Certified correlations of a spin-½ Heisenberg strip with four sites, one triangle and one pendant spin per cell

Each cell n ∈ ℤ has spins aₙ, bₙ, cₙ and dₙ of length ½ (ħ = 1), and

H = Σₙ [aₙ·bₙ + 0.5 (aₙ·dₙ + dₙ·aₙ₊₁) + 0.25 aₙ·aₙ₊₁ + bₙ·cₙ].

Bound the mean of O = cₙ·dₙ, averaged over n, in every ground state, and then other correlations.

Bounds, including those on probabilities, are rounded outwards (lower ones down, upper ones up). Widths and probabilities come from the printed bounds.

The spectrum of O runs from −0.75 to 0.25. A matrix-product state of bond dimension χ = 48 has energy at most U = −1.3197 per cell. A ground state of H is a trial state for H + tΣₙO, so if that operator's energy is at least L(t), then t⟨O⟩ ≥ L(t) − U.

For t = 0.5, that operator is the sum of the translates of

K = a₁·b₁ + 0.5 a₁·d₁ + 0.5 d₁·a₂ + 0.25 a₁·a₂ + b₁·c₁ + 0.5 c₁·d₁.

The sectors of K begin at −1.5554 for total spin ½, −0.746 for 3/2 and 0.9375 for 5/2. So ⟨O⟩ ≥ (−1.556 + 1.3197)/0.5 ≥ −0.473.

For t = −0.25, take

K = a₂·b₂ + 0.5 a₂·d₂ + 0.388 d₁·a₂ + 0.112 d₂·a₃ + 0.25 a₂·a₃ + b₂·c₂ − 0.25 c₂·d₂.

The sectors of K begin at −1.3203 for total spin 0, −1.3200 for 1, −0.913 for 2 and 0.75 for 3. So ⟨O⟩ ≤ (−1.321 + 1.3197)/(−0.25) ≤ 0.006.

Averaged over translations, any state's density matrix on the consecutive sites b₁, c₁, d₁, a₂, b₂, c₂, d₂, a₃, b₃, c₃, d₃ (written b₁…d₃) has equal marginals on its first and last seven spins. Minimizing the energy over all such matrices, at round values of t picked with hindsight from the optimization below, gives:

t | L(t) | ⟨O⟩
−0.5 | −1.315 | ≤ −0.009
−0.2 | −1.3074 | ≤ −0.061
−0.1 | −1.3158 | ≤ −0.039
0.1 | −1.3586 | ≥ −0.389
0.2 | −1.3917 | ≥ −0.360
0.5 | −1.521 | ≥ −0.403

With t optimized for each side, and shown rounded, the interval closes as follows. Each row rests on separate certificates, which are not printed. Widths are fractions of the operator's spectral range.

best cluster tried of each length, by L(0) | L(0) | best t (lower, upper) | ⟨O⟩ | width | time
a₁…a₂ | −1.405 | 0.60, −0.77 | −0.468 to 0.150 | 62% | 0.3 s
d₁…a₃ | −1.353 | 0.36, −0.314 | −0.413 to −0.002 | 41% | 0.08 s
d₁…b₃ | −1.350 | 0.345, −0.295 | −0.408 to −0.013 | 40% | 0.1 s
a₁…d₂ | −1.348 | 0.34, −0.30 | −0.408 to −0.039 | 37% | 0.2 s
d₁…d₃ | −1.334 | 0.204, −0.184 | −0.364 to −0.058 | 31% | 0.3 s
d₁…a₄ | −1.333 | 0.197, −0.179 | −0.361 to −0.061 | 30% | 1 s
b₁…d₃ | −1.333 | 0.196, −0.178 | −0.360 to −0.062 | 30% | 5 s

Without any U, b₁…d₃ allows −0.75 to 0.25; with U = −0.687 (χ = 1), −0.75 to 0.25; with U = −1.228 (χ = 2), −0.563 to 0.146; with U = −1.3116 (χ = 4), −0.396 to −0.023.

The same method bounds other means. The last two columns, from the density matrix that gives L(0) and from the trial state, are uncertified.

operator | spectral range | proved on b₁…d₃ | width | at L(0) | trial state
aₙ·bₙ | 1 | −0.443 to −0.250 | 19% | −0.349 | −0.355
aₙ·dₙ | 1 | −0.583 to −0.166 | 42% | −0.394 | −0.375
dₙ·aₙ₊₁ | 1 | −0.583 to −0.166 | 42% | −0.394 | −0.376
aₙ·aₙ₊₁ | 1 | 0.054 to 0.187 | 13% | 0.129 | 0.108
bₙ·cₙ | 1 | −0.682 to −0.548 | 13% | −0.623 | −0.616
cₙ·dₙ | 1 | −0.360 to −0.062 | 30% | −0.215 | −0.204
aₙ·cₙ | 1 | 0.182 to 0.245 | 6.3% | 0.222 | 0.223
bₙ·dₙ | 1 | 0.044 to 0.218 | 17% | 0.146 | 0.141
cₙ·aₙ₊₁ | 1 | 0.016 to 0.144 | 13% | 0.086 | 0.075

These averages over n have consequences. The term 0.25 aₙ·aₙ₊₁ has a positive mean energy, at least 0.013. The spins bₙ and cₙ are entangled for at least some n, as −0.548 < −0.25, the limit for separable states, and form a singlet with mean probability 79.8 to 93.2%.